A strict-correlation bound on the ground state of three electrons hopping on 6 sites of a square lattice

A finite lattice model has three spin-½ electrons, at most two per site. The sites are A (0,0), B (0,1), C (1,1), D (2,1), E (1,2), F (1,3):

  A
  B C D
    E
    F

The gate-screened pair energy 200(1/r − 1/√(r² + 4)) is rounded to w = 111, 60, 29, 23, 10 at squared distances r² = 1, 2, 4, 5, 10. A pair on one site has w = 170. An attraction −w to each of A and C (−170 on the site itself) gives the rounded site energies v = A −230, B −222, C −230, D −134, E −134, F −39. With n_i counting the particles on site i, the Hamiltonian is Ĥ = T + Σ v_i n_i + W, where W is the total repulsion and T hops with amplitude −t = −5 along the bonds AB, BC, CD, CE, EF. E₀ is its lowest eigenvalue.

Bounds are rounded outwards (lower ones down, upper ones up). Gaps come from the printed numbers.

The pair energies are
    A   B   C   D   E   F
A 170 111  60  23  23  10
B     170 111  29  60  23
C         170 111 111  29
D             170  60  23
E                 170 111
F                     170

Upper bounds. Without hopping, the best configuration (list of occupied sites) is ABD, with repulsion 111 + 23 + 29 = 163 and site energy −586, so E₀ ≤ −423. A trial vector from diagonalizing 90 states of least |S_z| gives E₀ ≤ −426.96, with ⟨n⟩ = A 1.02, B 0.93, C 0.11, D 0.93, E 0.004, F 6×10⁻⁵ (rounding makes them total 2.99). Gaps are relative to the 3.96 that hopping gains.

Lower bounds. For any potential u, Ĥ = (T + Σ (v_i + u_i) n_i) + (W − Σ u_i n_i). The first part describes free fermions, and is at least the sum of its lowest filled levels, which are rounded down here. The second is classical, and is at least its minimum over the 50 configurations.
1. Take u = 0. The filled levels sum to −2·234.33 − 230.25 = −698.91. The classical minimum is 56, at ADF. So E₀ ≥ −642.91 (gap 5453%).
2. Take u = −v, which leaves bare hopping. The filled levels sum to −2·9.66 − 5.00 = −24.32. The classical minimum is 163 − 586 = −423, at ABD. So E₀ ≥ −447.32 (gap 514%).
3. Take the mean field of the trial occupations, Σ_{j≠i} w_ij ⟨n_j⟩ + 85⟨n_i⟩, rounded and shifted: u = (161, 175, 220, 85, 91, 0). The filled levels sum to −2·70.11 − 49.88 = −190.10. The classical minimum is 290 − 601 = −311, at ACC. So E₀ ≥ −501.10 (gap 1872%).
4. Maximize over u, which is Kohn–Sham theory with the strictly correlated functional, and round: u = (178, 172, 191, 83, 95, 0). The filled levels sum to −2·57.02 − 52.94 = −166.98. The classical minimum is 163 − 433 = −270, at ABD (tied with ACC, ACE and ACF). So E₀ ≥ −436.98 (gap 253%).

Before u is rounded, mixtures of the free ground states and of the classical minima share one density, A 1.00, B 0.86, C 0.25, D 0.86, E 0.03, F 0.003 (uncertified). The determinant of the filled levels is itself a trial state, with energy at most −397.0, which is worse than not hopping at all. The gap of 10.02 has two sources: the trial vector lies 7.31 above step 4's sum of levels and 2.71 above its classical minimum. Eight of the vector's likeliest configurations are
configuration | repulsion W | Σu | W − Σu above its minimum | probability
ABD | 111 + 23 + 29 = 163 | 433 | 0 | 0.866
ABC | 111 + 60 + 111 = 282 | 541 | 11 | 0.049
ACD | 60 + 23 + 111 = 194 | 452 | 12 | 0.039
AAD | 170 + 23 + 23 = 216 | 439 | 47 | 0.020
BBD | 170 + 29 + 29 = 228 | 427 | 71 | 0.0076
AAC | 170 + 60 + 60 = 290 | 547 | 13 | 0.0075
ACC | 60 + 60 + 170 = 290 | 560 | 0 | 0.0067
ABE | 111 + 23 + 60 = 194 | 445 | 19 | 0.0015

Changing the hopping, with u optimized anew and each gap relative to that hopping's gain:
t | E₀ ≥, with u = 0 | E₀ ≥, best u | E₀ ≤ | gap
2 | −636.0 | −427.69 | −423.63 | 644%
5 | −643.0 | −436.98 | −426.96 | 253%
8 | −651.6 | −447.99 | −433.23 | 144%
20 | −691.4 | −497.82 | −475.15 | 43%
80 | −937.2 | −764.72 | −735.47 | 9.4%
200 | −1490.3 | −1336.84 | −1298.88 | 4.3%